The second gap of the optical superlattice −4 cos 4x + 12 cos 6x

An atom on the infinite line has H = −d²/dx² + V with V = −4 cos 4x + 12 cos 6x, of period π, in recoil units. Bound the gap between bands 2 and 3.

Bounds are rounded outwards (lower ones down, upper ones up). Percentages, and bounds on the gap for this V, come from the printed numbers.

V is even, so by Floquet theory gap n lies between the levels aₙ and bₙ that grow out of cos nx and sin nx. Here they are a₂ and b₂, of period π. Adding the amplitudes gives V ≥ v = −16.

a₂ is the second level among 1, cos 2x, cos 4x, …, where
V × 1 = −4 cos 4x + 12 cos 6x
V cos 2x = −2 cos 2x + 6 cos 4x − 2 cos 6x + 6 cos 8x
V cos 4x = −2 + 6 cos 2x − 2 cos 8x + 6 cos 10x
V cos 6x = 6 − 2 cos 2x − 2 cos 10x + 6 cos 12x
V cos 8x = 6 cos 2x − 2 cos 4x − 2 cos 12x + 6 cos 14x
Twice the mean of f(H − E)g, for f and g up to cos 8x, is the matrix

  [−2E, 0, −4, 12, 0]
  [0, 2 − E, 6, −2, 6]
  [−4, 6, 16 − E, 0, −2]
  [12, −2, 0, 36 − E, 0]
  [0, 6, −2, 0, 64 − E]

At E = −0.06 its pivots in Gaussian elimination (exact in sign) are 0.120, 2.06, −135, 56.3 and −0.134. As two are negative, min–max gives a₂ < −0.06. On the omitted waves H − E ≥ q² + v − E, where q ≥ 10 is the wave number. So the Schur complement is at least the matrix minus Σ uuᵀ/(q² + v − E), with u each wave's column of couplings. For the lower bound take E = −0.08:

omitted | u | denominator
cos 10x | (0, 0, 6, −2, 0) | 100 − 16 + 0.08 = 84.08
cos 12x | (0, 0, 0, 6, −2) | 144 − 16 + 0.08 = 128.08
cos 14x | (0, 0, 0, 0, 6) | 196 − 16 + 0.08 = 180.08

The entries that change are
(3, 3): 16.08 − 36/84.08 ≈ 15.651836
(3, 4): 0 + 12/84.08 ≈ 0.142721
(4, 4): 36.08 − 4/84.08 − 36/128.08 ≈ 35.751352
(4, 5): 0 + 12/128.08 ≈ 0.093691
(5, 5): 64.08 − 4/128.08 − 36/180.08 ≈ 63.848858

The pivots become 0.160, 2.08, −102, 54.4 and 0.0490. As only one is negative, a₂ ≥ −0.08.

b₂ is the lowest level among sin 2x, sin 4x, sin 6x, …, where
V sin 2x = 2 sin 2x − 6 sin 4x − 2 sin 6x + 6 sin 8x
V sin 4x = −6 sin 2x − 2 sin 8x + 6 sin 10x
V sin 6x = −2 sin 2x − 2 sin 10x + 6 sin 12x
V sin 8x = 6 sin 2x − 2 sin 4x − 2 sin 12x + 6 sin 14x
V sin 10x = 6 sin 4x − 2 sin 6x − 2 sin 14x + 6 sin 16x
Up to sin 10x the matrix is

  [6 − E, −6, −2, 6, 0]
  [−6, 16 − E, 0, −2, 6]
  [−2, 0, 36 − E, 0, −2]
  [6, −2, 0, 64 − E, 0]
  [0, 6, −2, 0, 100 − E]

At E = 2.684 its pivots are 3.32, 2.46, 26.8, 8.22 and −0.355. As one is negative, b₂ < 2.684. For the lower bound take E = 2.681:

omitted | u | denominator
sin 12x | (0, 0, 6, −2, 0) | 144 − 16 − 2.681 = 125.319
sin 14x | (0, 0, 0, 6, −2) | 196 − 16 − 2.681 = 177.319
sin 16x | (0, 0, 0, 0, 6) | 256 − 16 − 2.681 = 237.319

The entries that change are
(3, 3): 33.319 − 36/125.319 ≈ 33.031733
(3, 4): 0 + 12/125.319 ≈ 0.095756
(4, 4): 61.319 − 4/125.319 − 36/177.319 ≈ 61.084058
(4, 5): 0 + 12/177.319 ≈ 0.067675
(5, 5): 97.319 − 4/177.319 − 36/237.319 ≈ 97.144747

The pivots become 3.32, 2.47, 26.5, 8.14 and 0.00379. As none is negative, b₂ ≥ 2.681.

So 2.741 ≤ b₂ − a₂ ≤ 2.764. With other numbers of waves in each sector:

waves | a₂ | b₂ | uncertainty/gap | time
2 | [−1.8, 2.1] | [2.45, 3.19] | 168% | 3 ms
3 | [−0.4, 0.7] | [2.54, 3.09] | 60% | 3 ms
4 | [−0.23, 0.42] | [2.669, 2.740] | 26% | 3 ms
5 | [−0.080, −0.060] | [2.6810, 2.6838] | 0.83% | 2 ms
6 | [−0.0772, −0.0748] | [2.6812, 2.6823] | 0.13% | 2 ms
7 | [−0.0771, −0.0755] | [2.681287, 2.681371] | 0.061% | 2 ms
8 | [−0.076942, −0.076921] | [2.6812929, 2.6812953] | 0.00085% | 2 ms

The gap therefore lies in [2.7582139, 2.7582373].

Perturbatively, a₂ − b₂ is about twice the amplitude for scattering from wave number −2 to 2. Keeping only forward steps:
−2 → 2: −2
Twice that is about −4.00, which is 1.45 times the true value.

Changing one amplitude:

amplitude of cos 6x | a₂ − b₂
−12 | [−2.76, −2.75]
0 | [−3.99, −3.98]
6 | [−3.58, −3.57]
12 | [−2.76, −2.75]
24 | [−1.42, −1.41]
36 | [−0.721, −0.720]